Slowest relaxation of a stirred mixture of 4 species

N particles react by
A + B ⇌ 2B, k = 3 forward, 3 back
A + C ⇌ B + C, k = 2 forward, 2 back
A + D ⇌ B + D, k = 2 forward, 2 back
A + D ⇌ 2C, k = 2 forward, 4 back
at rates k·nn′/N, or k·n(n − 1)/N for like reactants. Bound the master equation's least nonzero decay rate Δ, over all compositions, as N → ∞.

All bounds are rounded outwards (lower ones down, upper ones up). The percentage width comes from the printed bounds.

Write dp/dt = −Hp/N. Detailed balance holds at A:B:C:D = 1:1:1:2, so H is similar to a sum of positive terms hᵢⱼ, one for each pair of particles. It conserves n(C) + 2n(D). Two particles: H = [[3,−6], [−3,6]] on AB,BB; H = [[2,−2], [−2,2]] on AC,BC; H = [[4,−2,−8], [−2,2,0], [−2,0,8]] on AD,BD,CC; and H = 0 on any other pair. So a pair term has norm at most 10.606.

Upper bounds. The fractions obey a′ = −3ab − 2ac − 4ad + 3b² + 2bc + 2bd + 4c², b′ = 3ab + 2ac + 2ad − 3b² − 2bc − 2bd, c′ = 4ad − 8c², d′ = −2ad + 4c². Near an equilibrium, linear observables are eigenfunctions up to an error of order 1/√N, so each nonzero eigenvalue x of the linearized dynamics is at least Δ. Among the species present, its matrix is minus the Jacobian. For absent species it is instead minus the rate matrix of one such particle in that background, which counts as lost when a reaction leaves two of them. A search for equilibria with low x gave these examples. By composition A:B:C:D,
1:0:0:0 has [[0,0,0,0], [0,3,0,0], [0,0,2,0], [0,0,0,4]], x(x − 2)(x − 3)(x − 4) = 0, so Δ ≤ 2.
0:0:0:1 has [[4,−2,0,0], [−2,2,0,0], [0,0,0,0], [0,0,0,0]], x²(x² − 6x + 4) = 0, so Δ ≤ 3 − √5 ≤ 0.763933.
1:1:0:0 has [[3,−3,0,0], [−3,3,0,0], [0,0,0,0], [0,0,0,2]]/2, x²(x − 1)(x − 3) = 0, so Δ ≤ 1.
1:1:6:72 has [[303,−159,−48,2], [−159,159,0,0], [−288,0,96,−4], [144,0,−48,2]]/80, x²(320x² − 2240x + 2703) = 0, so Δ ≤ 1.550.
1:1:1:2 has [[13,−9,−8,2], [−9,9,0,0], [−8,0,16,−4], [4,0,−8,2]]/5, x²(5x² − 40x + 72) = 0, so Δ ≤ (20 − 2√10)/5 ≤ 2.736.
1:1:2:8 has [[39,−23,−16,2], [−23,23,0,0], [−32,0,32,−4], [16,0,−16,2]]/12, x²(12x² − 96x + 161) = 0, so Δ ≤ (24 − √93)/6 ≤ 2.393.

Lower bounds. H² sums products of pair terms that coincide (≥ 0), share one particle (T) or are disjoint (R ≥ 0). If T + tR ≥ κH for n particles and some fixed t, averaging over the n-subsets of N particles gives T + tR(n − 3)/(N − 3) ≥ κH(N − 2)/(n − 2). For large N the left side is at most H², so Δ ≥ κ/(n − 2). For n = 3, κ is the least generalized eigenvalue away from the zero mode. On the classes of connected states on which H acts:
AAB,ABB,BBB: H = [[6,−6,0], [−6,12,−18], [0,−6,18]], T = [[18,−54,108], [−54,180,−378], [36,−126,270]], κ² − 18κ + 9 = 0, κ = 9 − 6√2
AAC,ABC,BBC: H = [[4,−2,0], [−4,7,−10], [0,−5,10]], T = [[8,−14,20], [−28,64,−100], [20,−50,80]], κ² − 10κ + 6 = 0, κ = 5 − √19
AAD,ABD,ACC,BBD,BCC: H = [[8,−2,−8,0,0], [−4,9,0,−10,−8], [−4,0,12,0,−4], [0,−5,0,10,0], [0,−2,−4,0,12]], T = [[32,−22,−64,20,48], [−44,84,48,−112,−72], [−32,12,96,0,−80], [20,−56,0,80,24], [24,−18,−80,12,80]], 25κ⁴ − 540κ³ + 3208κ² − 3420κ − 272 = 0, κ = −0.07429
ACD,BCD,CCC: H = [[6,−4,−24], [−4,4,0], [−2,0,24]], T = [[56,−20,−432], [−20,16,48], [−36,4,384]], κ² − 20κ + 62 = 0, κ = 10 − √38
ADD,BDD,CCD: H = [[8,−4,−8], [−4,4,0], [−4,0,8]], T = [[40,−24,−32], [−24,16,16], [−16,8,16]], κ² − 6κ + 4 = 0, κ = 3 − √5
That proves nothing.
For n = 4, t = 1, κ is the least generalized eigenvalue away from the zero mode. On the worst classes of connected states on which H acts:
AAAB,AABB,ABBB,BBBB: H = [[9,−6,0,0], [−9,18,−18,0], [0,−12,27,−36], [0,0,−9,36]], T + R = [[54,−108,108,0], [−162,432,−648,648], [108,−432,1026,−1944], [0,108,−486,1296]], (κ − 18)(κ² − 45κ + 54) = 0, κ = (45 − 3√201)/2
AAAC,AABC,ABBC,BBBC: H = [[6,−2,0,0], [−6,12,−10,0], [0,−10,18,−24], [0,0,−8,24]], T + R = [[24,−28,20,0], [−84,178,−230,240], [60,−230,484,−822], [0,80,−274,582]], 4κ³ − 165κ² + 1457κ − 1824 = 0, κ = 1.496
AAAD,AABD,AACC,ABBD,ABCC,BBBD,BBCC: H = [[12,−2,−8,0,0,0,0], [−6,16,0,−10,−8,0,0], [−6,0,16,0,−4,0,0], [0,−10,0,20,0,−24,−8], [0,−4,−8,0,19,0,−14], [0,0,0,−8,0,24,0], [0,0,0,−2,−7,0,22]], T + R = [[96,−44,−128,20,48,0,0], [−132,266,96,−282,−184,240,192], [−96,24,224,0,−124,0,56], [60,−282,0,548,120,−858,−240], [72,−92,−248,60,384,0,−488], [0,80,0,−286,0,582,48], [0,48,56,−60,−244,36,432]], κ = 0.5217
AADD,ABDD,ACCD,BBDD,BCCD,CCCC: H = [[16,−4,−8,0,0,0], [−8,15,0,−14,−8,0], [−8,0,16,0,−6,−48], [0,−7,0,14,0,0], [0,−4,−6,0,14,0], [0,0,−2,0,0,48]], T + R = [[208,−100,−160,56,80,384], [−200,272,96,−304,−136,0], [−160,48,320,0,−152,−2496], [56,−152,0,208,40,0], [80,−68,−152,40,160,192], [16,0,−104,0,8,1920]], κ = 1.604
ADDD,BDDD,CCDD: H = [[12,−6,−8], [−6,6,0], [−6,0,8]], T + R = [[120,−72,−64], [−72,48,32], [−48,24,32]], κ² − 12κ + 16 = 0, κ = 6 − 2√5
So Δ ≥ 0.260.

Lower bounds on Δ as n grows. Knabe's version uses only the n-particle gap ε and the pair term's norm, and the other columns are κ/(n − 2):
n | largest matrix | gap ε of H ≥ | Knabe (ε − 10.606)/(n − 2) | t = 0 | t = 1 | t = 100 | seconds
3 | 5 | 4.832 | none | fails (≈ −0.074) | fails (≈ −0.074) | fails (≈ −0.074) | 0.02
4 | 7 | 6.141 | none | 0.150 | 0.260 | 0.511 | 0.05
5 | 9 | 7.425 | none | 0.292 | 0.462 | 0.721 | 0.06
7 | 15 | 9.834 | none | 0.462 | 0.678 | 0.763931 | 0.08
10 | 26 | 12.31 | 0.213 | 0.514 | 0.763931 | 0.763931 | 0.1
15 | 51 | 16.26 | 0.434 | 0.514 | 0.763931 | 0.763931 | 0.3
25 | 126 | 24 | 0.582 | 0.514 | 0.763931 | 0.763931 | 4

So 0.763931 ≤ Δ ≤ 0.763933, a width of under 0.001% of the upper bound. A worst state (uncertified) at n = 25, t = 100 has mean composition 1:2:2:95%, against 0:0:0:100% for the best equilibrium above.